Four electrons on a sphere around a monopole

Four electrons move on a continuous sphere of radius R = 0.2 bohr, pierced evenly by four flux quanta (all Landau levels, no Zeeman term). In units of R and ħ²/mR², and with kinetic momenta π, H = Σ½πᵢ² + ΣV over six pairs, with V = 0.2/r along the chord r. E is the lowest level with S = 1, L = 5.

Bounds are rounded outwards (lower ones down, upper ones up). Gaps come from the printed numbers.

Shells l = 2, 3, 4, 5, … have energies 1, 4, 8, 13, … This symmetry first occurs in the configuration (2)⁴, and has 1, 6, 14, 8, 11, 31, 12, … multiplets at kinetic energies 4, 7, 10, 11, 13, 14, 16, … So r ≤ 2 gives E ≥ 4 + 6 × 0.1 = 4.6.

In Legendre polynomials 1/r = ΣPₖ and r = 4/3 − (4/5)P₁ − (4/21)P₂ − (4/45)P₃ − (4/77)P₄ − … By exchange symmetry and angular momentum J, that state and the first of some other symmetries have these numbers of pairs.
pair | J | ⟨1/r⟩ = ⟨P₀⟩ + ⟨P₁⟩ + … | ⟨r⟩ | S = 1, L = 5 | S = 1, L = 4 | S = 0, L = 6 | S = 0, L = 3
(2)², antisymmetric | 1 | 1 − 5/9 + 1/7 + 0 − 1/189 = 110/189 | 520/297 | 3/5 | 11/10 | 0 | 3/2
(2)², antisymmetric | 3 | 1 + 0 − 8/49 − 5/196 − 1/1764 = 715/882 | 2210/1617 | 17/5 | 29/10 | 3 | 3/2
(2)², symmetric | 2 | 1 − 1/3 − 3/49 + 2/49 + 1/441 = 286/441 | 2600/1617 | 2/7 | 9/14 | 3/7 | 3/2
(2)², symmetric | 4 | 1 + 4/9 + 4/49 + 1/196 + 1/15876 ≈ 1.5312 | 0.96177 | 12/7 | 19/14 | 18/7 | 3/2
For S = 1, L = 5, first order is 4 + 0.2 × (0.3492 + 2.7562 + 0.1853 + 2.6249), so E ≤ 5.184. Bazley's V ≥ Π(ΠV⁻¹Π)⁻¹Π, with Π projecting on this configuration, puts 1/⟨r⟩ for ⟨1/r⟩, giving 4 + 0.2 × (0.3427 + 2.4877 + 0.1777 + 1.7824) ≈ 4.958. The untouched levels start at 7, so E ≥ 4.958.

Projecting V + c on all products under a kinetic cut leaves the others above cut − 6c. For example 1/(V + 3.3) ≈ 0.287 − 0.0141P₁ − 0.0124P₂ − 0.0112P₃ − … Against Rayleigh–Ritz there, relative to the Coulomb shift 1.16:
cut | multiplets | c | lower | upper | gap | time
10 | 7 | 0.8 | 5.100 | 5.171 | 6.1% | 30 ms
14 | 40 | 1.4 | 5.122 | 5.168 | 4.0% | 0.10 s
17 | 83 | 1.9 | 5.131 | 5.166 | 3.0% | 0.21 s
20 | 175 | 2.4 | 5.136 | 5.165 | 2.5% | 0.53 s
25 | 354 | 3.3 | 5.141 | 5.164 | 2.0% | 1.5 s
At the last cut c = 0 would give 5.106. Altogether 5.141 ≤ E ≤ 5.164. In the trial state's main configurations, the projected (and trial) state has weight 0.996 (0.995) in (2)⁴ and 0.003 (0.004) in (2)³(3), and its pairs average P₁ ≈ 0.034 (0.032), P₂ ≈ −0.063 (−0.063) and P₃ ≈ −0.013 (−0.013).

The same method encloses those other symmetries' lowest levels.
symmetry | first in | first order | lowest level | against E
S = 1, L = 4 | (2)⁴ | 4 + 0.2 × (0.6402 + 2.3509 + 0.4169 + 2.0781) ≈ 5.097 | [5.061, 5.083] | 0.058 to 0.103 below
S = 0, L = 6 | (2)⁴ | 4 + 0.2 × (2.4320 + 0.2779 + 3.9374) ≈ 5.329 | [5.267, 5.301] | 0.103 to 0.160 above
S = 0, L = 3 | (2)⁴ | 4 + 0.2 × (0.8730 + 1.2160 + 0.9728 + 2.2968) ≈ 5.072 | [5.034, 5.058] | 0.083 to 0.130 below